Bound states of a waveguide junction with three leads

· · · A · B · · ·
· · C D · E F · ·
· · G H I J K L M
↑ · N · · O P Q ·
R S T · · · · · ·
· U V → · · · · ·
· · ↓ · · · · · ·

The lettered columns are 3, 5, 4, 4, 3, 4, 5, 3 and 3 wide, and the rows, from the top, 5, 4, 4, 4, 4 and 3 high. Each arrow continues its row or column to infinity. With hard walls, bound the eigenvalues λₙ of −∇² below the continuum.

Bounds are rounded outwards (lower ones down, upper ones up). Gaps and binding energies come from the printed numbers.

The leads are 3 and 4 wide, so the continuum's edge is π²/16 = 0.6168503. Hersch's method gives each shared border its own number p, and adds p∫ψ² over that border to the energy on one side and −p∫ψ² on the other, which changes nothing in total. Each piece then separates into intervals with these Robin coefficients at their ends (∞ at walls), and λ₁ is at least the lowest piece's level. The table gives each interval's two coefficients and its ground state, with rounded constants and coordinates measured within the piece, and adds up the exact levels, each rounded down.

piece | x ends: ground state | y ends: ground state | level ≥
A | (∞, ∞): sin(πx/4) | (−0.69, ∞): sinh(0.689(5−y)) | 0.616 − 0.475 = 0.141
B | (∞, ∞): sin(πx/4) | (−0.69, ∞): sinh(0.689(5−y)) | 0.616 − 0.475 = 0.141
C | (∞, −0.32): sinh(0.236x) | (0.08, ∞): sin(0.438(4−y)) | −0.056 + 0.191 = 0.135
D | (0.32, ∞): sin(0.529(4−x)) | (−0.38, 0.69): sinh(0.368(4−y) + 0.59) | 0.279 − 0.136 = 0.143
E | (∞, −0.03): sin(0.373x) | (−0.18, 0.69): sin(0.0443(4−y) + 0.064) | 0.138 + 0.001 = 0.139
F | (0.03, ∞): sin(0.332(5−x)) | (−0.21, ∞): sin(0.170(4−y)) | 0.110 + 0.029 = 0.139
G | (∞, −0.12): sin(0.297x) | (0.69, −0.08): sin(0.229y + 0.32) | 0.087 + 0.052 = 0.139
H | (0.12, −0.38): cosh(0.397x + 0.31) | (∞, 0.38): sin(0.545y) | −0.158 + 0.296 = 0.138
I | (0.38, −0.68): cosh(0.686x + 0.62) | (∞, ∞): sin(πy/4) | −0.472 + 0.616 = 0.144
J | (0.68, −0.08): sin(0.227x + 0.32) | (0.21, 0.18): cos(0.293y − 0.62) | 0.051 + 0.085 = 0.136
K | (0.08, 0.35): cos(0.251x − 0.31) | (0.12, 0.21): cos(0.270y − 0.42) | 0.063 + 0.072 = 0.135
L | (−0.35, 0.71): sinh(0.310(3−x) + 0.47) | (0.2, ∞): sin(0.490(4−y)) | −0.096 + 0.239 = 0.143
M | (−0.71, ∞): sinh(0.687(3−x)) | (∞, ∞): sin(πy/4) | −0.473 + 0.616 = 0.143
N | (∞, ∞): sin(πx/4) | (0.38, −0.69): cosh(0.692y + 0.62) | 0.616 − 0.479 = 0.137
O | (∞, −0.08): sin(0.334x) | (∞, −0.21): sin(0.170y) | 0.111 + 0.029 = 0.140
P | (0.08, 0.22): cos(0.224x − 0.34) | (∞, −0.12): sin(0.297y) | 0.050 + 0.087 = 0.137
Q | (−0.22, ∞): sin(0.325(3−x)) | (∞, −0.2): sin(0.190y) | 0.105 + 0.036 = 0.141
R | (∞, −0.57): sinh(0.522x) | (∞, 0.98): sin(0.641y) | −0.273 + 0.410 = 0.137
S | (0.57, −0.37): sinh(0.366x + 0.76) | (0.3, ∞): sin(0.523(4−y)) | −0.134 + 0.273 = 0.139
T | (0.37, ∞): sin(0.542(4−x)) | (0.15, −0.38): cosh(0.395y + 0.40) | 0.294 − 0.156 = 0.138
U | (∞, 0.02): sin(0.326x) | (∞, −0.3): sin(0.181y) | 0.106 + 0.032 = 0.138
V | (−0.02, 0.98): sin(0.302(4−x) + 0.30) | (0.69, −0.15): sin(0.222y + 0.31) | 0.090 + 0.049 = 0.139

The leads at R and V, with p = −0.98, have π²/9 − 0.98² ≥ 0.136 and the lead at V, with p = −0.69, has π²/16 − 0.69² ≥ 0.140. So λ₁ ≥ 0.135.

Cutting off a lead 1.5 widths down with a Robin wall of coefficient κ leaves a tail that costs at least its threshold minus κ². So λₙ is at least the smaller of that and the cut region's n-th level, which finite elements bound by Lehmann–Goerisch. The same functions, with tails that decay at the rate κ, give upper bounds. Binding is the edge minus the upper bound.

n | widest lead's κ | lower | upper | binding/edge | gap/binding
1 | 0.6851 | 0.147268 | 0.147270 | 76.1% | 0.00043%
2 | 0.5898 | 0.268894 | 0.268899 | 56.4% | 0.0014%
3 | 0.586 | 0.273322 | 0.273331 | 55.7% | 0.0026%
4 | 0.5478 | 0.316617 | 0.316621 | 48.7% | 0.0013%
5 | 0.4723 | 0.393669 | 0.393673 | 36.2% | 0.0018%
6 | 0.3072 | 0.522384 | 0.522392 | 15.3% | 0.0085%
7 | 0.2526 | 0.553012 | 0.553019 | 10.3% | 0.011%
8 | 0.2049 | 0.574810 | 0.574819 | 6.81% | 0.021%
9 | 0.1288 | 0.600227 | 0.600235 | 2.69% | 0.048%

Neumann cuts at the arrows' tails (Robin ones in narrower leads) leave level 10 at or above 0.6202, so exactly nine levels lie below the edge. The maps give the trial probabilities in percent (uncertified), with the sign of ψ, or ± where both signs matter.

n = 1, with under 1% in the leads:
 ·  ·  · <1  · <1  ·  ·  ·
 ·  · <1 <1  ·  6  9  ·  ·
 ·  · <1 <1 <1 19 39  3 <1
 ·  · <1  ·  ·  6 16  2  ·
<1 <1 <1  ·  ·  ·  ·  ·  ·
 · <1 <1  ·  ·  ·  ·  ·  ·

n = 2, with under 1% in the leads:
  ·   ·   ·  +1   ·  <1   ·   ·   ·
  ·   · +19 +24   ·  <1  <1   ·   ·
  ·   · +23 +25  +1  <1  <1  <1  <1
  ·   ·  +1   ·   ·  <1  <1  <1   ·
 <1  +2  +2   ·   ·   ·   ·   ·   ·
  ·  +1  +1   ·   ·   ·   ·   ·   ·

n = 3, with 1% in the leads:
  ·   ·   ·  <1   ·  <1   ·   ·   ·
  ·   ·  −1  −2   ·  <1  <1   ·   ·
  ·   ·  −1  −2  <1  <1  <1  <1  <1
  ·   ·  +1   ·   ·  <1  <1  <1   ·
 +1 +31 +25   ·   ·   ·   ·   ·   ·
  · +17 +18   ·   ·   ·   ·   ·   ·

n = 4, with under 1% in the leads:
  ·   ·   ·  <1   ·  −1   ·   ·   ·
  ·   ·  <1  <1   · −16  −9   ·   ·
  ·   ·  <1  <1  −1 −16 ±17 +11  <1
  ·   ·  <1   ·   ·  <1 +21  +8   ·
 <1  <1  <1   ·   ·   ·   ·   ·   ·
  ·  <1  <1   ·   ·   ·   ·   ·   ·

n = 5, with under 1% in the leads:
  ·   ·   ·  <1   ·  −1   ·   ·   ·
  ·   ·  <1  <1   ·  −7 −19   ·   ·
  ·   ·  <1  <1  +1 +17 ±16  −5  <1
  ·   ·  <1   ·   · +21 +12  −1   ·
 <1  <1  <1   ·   ·   ·   ·   ·   ·
  ·  <1  <1   ·   ·   ·   ·   ·   ·

n = 6, with 10% in the leads:
  ·   ·   ·  <1   ·  <1   ·   ·   ·
  ·   ·  <1  <1   ·  <1  <1   ·   ·
  ·   ·  <1  <1  <1  <1  <1  <1  <1
  ·   ·  −1   ·   ·  <1  <1  <1   ·
 +7 +38 −10   ·   ·   ·   ·   ·   ·
  ·  +9 −25   ·   ·   ·   ·   ·   ·

n = 7, with under 1% in the leads:
  ·   ·   ·  <1   ·  +2   ·   ·   ·
  ·   ·  −1  <1   · +12  −8   ·   ·
  ·   ·  −1  +3  +8 +16 ±18 +11  +2
  ·   ·  <1   ·   ·  ±1  ±7 +10   ·
 <1  <1  <1   ·   ·   ·   ·   ·   ·
  ·  <1  <1   ·   ·   ·   ·   ·   ·

n = 8, with 2% in the leads:
  ·   ·   ·  −8   ·  <1   ·   ·   ·
  ·   ·  ±4 −28   ·  <1  <1   ·   ·
  ·   · +30  ±4  <1  <1  <1  <1  <1
  ·   · +17   ·   ·  <1  <1  <1   ·
 <1  <1  +4   ·   ·   ·   ·   ·   ·
  ·  <1  −3   ·   ·   ·   ·   ·   ·

n = 9, with under 1% in the leads:
  ·   ·   ·  <1   ·  +9   ·   ·   ·
  ·   ·  +2  ±1   · +23  ±4   ·   ·
  ·   ·  +1  −7  −8  −8 −10  −5  −1
  ·   ·  <1   ·   ·  ±2 +18  +1   ·
 <1  <1  <1   ·   ·   ·   ·   ·   ·
  ·  <1  <1   ·   ·   ·   ·   ·   ·